Ising trigonal bipyramid of five spins with a uniform cavity mode

With Pauli matrices X, Y, Z, and no cut-off on the quanta, whose energy is the unit,
H = h + a†a + gV(a + a†), g = 0.5,
h = 0.5(Z₁ + Z₂ + Z₃ + Z₄ + Z₅) − 0.25(Z₁Z₂ + Z₁Z₃ + Z₁Z₄ + Z₁Z₅ + Z₂Z₃ + Z₂Z₄ + Z₂Z₅ + Z₃Z₄ + Z₃Z₅),
V = X₁ + X₂ + X₃ + X₄ + X₅.
Enclose the lowest energy E.

Bounds, which may include a small safety margin, are rounded outwards (lower ones down, upper ones up). Gaps come from the printed numbers.

h has the lowest level −4.750. With |A|² = A†A, dropping |a + gV|² leaves h − 0.25V² ≥ −7.233, where
V² = 5 + 2(X₁X₂ + X₁X₃ + X₁X₄ + X₁X₅ + X₂X₃ + X₂X₄ + X₂X₅ + X₃X₄ + X₃X₅ + X₄X₅).
The bound ignores the commutators
C = [h, V] = i(Y₁ + Y₂ + Y₃ + Y₄ + Y₅) − 0.5i(Y₁Z₂ + Z₁Y₂ + Y₁Z₃ + Z₁Y₃ + Y₁Z₄ + Z₁Y₄ + Y₁Z₅ + Z₁Y₅ + Y₂Z₃ + Z₂Y₃ + Y₂Z₄ + Z₂Y₄ + Y₂Z₅ + Z₂Y₅ + Y₃Z₄ + Z₃Y₄ + Y₃Z₅ + Z₃Y₅),
D = [V, C] = −2(Z₁ + Z₂ + Z₃ + Z₄ + Z₅) − 2(Y₁Y₂ − Z₁Z₂ + Y₁Y₃ − Z₁Z₃ + Y₁Y₄ − Z₁Z₄ + Y₁Y₅ − Z₁Z₅ + Y₂Y₃ − Z₂Z₃ + Y₂Y₄ − Z₂Z₄ + Y₂Y₅ − Z₂Z₅ + Y₃Y₄ − Z₃Z₄ + Y₃Y₅ − Z₃Z₅),
C†C = 9.5 − 4(Z₁ + Z₂ + Z₃) − 3(Z₄ + Z₅) + 0.5(X₁X₂ + X₁X₃ + X₁X₄ + X₁X₅ + X₂X₃ + X₂X₄ + X₂X₅ + X₃X₄ + X₃X₅) + 3.5(Y₁Y₂ + Y₁Y₃ + Y₂Y₃ + Y₄Y₅) + 1.5(Z₁Z₂ + Z₁Z₃ + Z₂Z₃ + Z₄Z₅) + 3(Y₁Y₄ + Y₁Y₅ + Y₂Y₄ + Y₂Y₅ + Y₃Y₄ + Y₃Y₅) + Z₁Z₄ + Z₁Z₅ + Z₂Z₄ + Z₂Z₅ + Z₃Z₄ + Z₃Z₅ − 2(Y₁Y₂Z₃ + Y₁Z₂Y₃ + Z₁Y₂Y₃ + Y₁Y₂Z₄ + Y₁Z₂Y₄ + Z₁Y₂Y₄ + Y₁Y₂Z₅ + Y₁Z₂Y₅ + Z₁Y₂Y₅ + Y₁Y₃Z₄ + Y₁Z₃Y₄ + Z₁Y₃Y₄ + Y₁Y₃Z₅ + Y₁Z₃Y₅ + Z₁Y₃Y₅ + Z₁Y₄Y₅ + Y₂Y₃Z₄ + Y₂Z₃Y₄ + Z₂Y₃Y₄ + Y₂Y₃Z₅ + Y₂Z₃Y₅ + Z₂Y₃Y₅ + Z₂Y₄Y₅ + Z₃Y₄Y₅) − Y₁Y₄Z₅ − Y₁Z₄Y₅ − Y₂Y₄Z₅ − Y₂Z₄Y₅ − Y₃Y₄Z₅ − Y₃Z₄Y₅ + Y₁Y₂Z₃Z₄ + Y₁Z₂Y₃Z₄ + Y₁Z₂Z₃Y₄ + Z₁Y₂Y₃Z₄ + Z₁Y₂Z₃Y₄ + Z₁Z₂Y₃Y₄ + Y₁Y₂Z₃Z₅ + Y₁Z₂Y₃Z₅ + Y₁Z₂Z₃Y₅ + Z₁Y₂Y₃Z₅ + Z₁Y₂Z₃Y₅ + Z₁Z₂Y₃Y₅ + Y₁Y₂Z₄Z₅ + Z₁Z₂Y₄Y₅ + Y₁Y₃Z₄Z₅ + Z₁Z₃Y₄Y₅ + Y₂Y₃Z₄Z₅ + Z₂Z₃Y₄Y₅ + 0.5(Y₁Z₂Y₄Z₅ + Y₁Z₂Z₄Y₅ + Z₁Y₂Y₄Z₅ + Z₁Y₂Z₄Y₅ + Y₁Z₃Y₄Z₅ + Y₁Z₃Z₄Y₅ + Z₁Y₃Y₄Z₅ + Z₁Y₃Z₄Y₅ + Y₂Z₃Y₄Z₅ + Y₂Z₃Z₄Y₅ + Z₂Y₃Y₄Z₅ + Z₂Y₃Z₄Y₅).

Eigenstates have ⟨[H, Va]⟩ = ⟨(C − V)a − gV²⟩ = 0. Adding cg times this and its adjoint turns the square into |a + g(1 − c)V − gcC|², and leaves h − g²[(1 + c²)V² − c(1 − c)D + c²C†C]. Its lowest level, a lower bound on E for any c, is at least −7.038 at c = 0.05, −6.923 at 0.1, −6.894 at 0.15, −7.106 at 0.2 and −7.403 at 0.25 (near the best of eleven values tried, 20 ms in all). For c = 0.15 the operator is
h − 0.255625V² + 0.031875D − 0.005625C†C.

The adiabatic bound works with the coordinate q = (a + a†)/2 instead. The zero-point energy of an oscillator of frequency κ gives a†a ≥ (1 − κ²)q² − (1 − κ)/2, and what is left can be minimized at each q. The lowest level of h + qV is concave in q, so it lies above its chords, and its slope is at most 5 in size. At q = 0, ±0.4, …, ±3.2 it is at least −4.751, −5.037, −5.873, −7.177, −8.795, −10.582, −12.454, −14.37, −16.312. With κ = 0.05 the worst piece is −1.222 − 4.68q + 0.9975q² − 0.475, at q ≈ 2.346, so E ≥ −7.187. A finer and wider grid gives −7.184 at κ = 0.05, and a coherent state at q = 2.4 gives E ≤ −6.693.

Ritz gives −5.088 with 1 quantum, −5.306 with 2, −5.802 with 4, −6.512 with 8 and −6.72930 with 16. From below, E ≥ x if every 32×32 pivot Fₙ = h + n − x − (n + 1)g²VFₙ₊₁⁻¹V is positive, where a completed square shows Fₙ ≥ n/2 for large n. With that and Ritz at 39 quanta, E is in [−6.7300861, −6.7300860] (0.1 s). Relative to the shift from h's level (≈ 1.98) the gaps are 25% (square), 8.3% (commutator) and 23% (adiabatic).

uncertified means | h | V² | D | C†C
lowest level at c = 0 | −2.73 | 18.03 | 18.89 | 6.55
at c = 0.15 | −0.96 | 23.02 | 4.43 | 33.23
Ritz state, with ⟨a†a⟩ ≈ 5.5 | −1.21 | 22.61 | 7.23 | 19.14

As g varies, with the lower bounds on the left:
g | square | commutator (c) | adiabatic (κ) | E | coherent state
0.125 | −4.831 | −4.787 (0.2) | −4.781 (0.94) | [−4.772, −4.771] | −4.749
0.25 | −5.103 | −4.915 (0.2) | −4.887 (0.75) | [−4.847, −4.846] | −4.749
0.375 | −5.719 | −5.254 (0.25) | −5.182 (0.2) | [−5.064, −5.063] | −4.751
0.5 | −7.233 | −6.894 (0.15) | −7.184 (0.05) | [−6.731, −6.730] | −6.693
0.75 | −14.320 | −14.272 (0.05) | −14.721 (0) | [−14.225, −14.224] | −14.220
1 | −25.122 | −25.105 (0.02) | −25.584 (0) | [−25.085, −25.084] | −25.083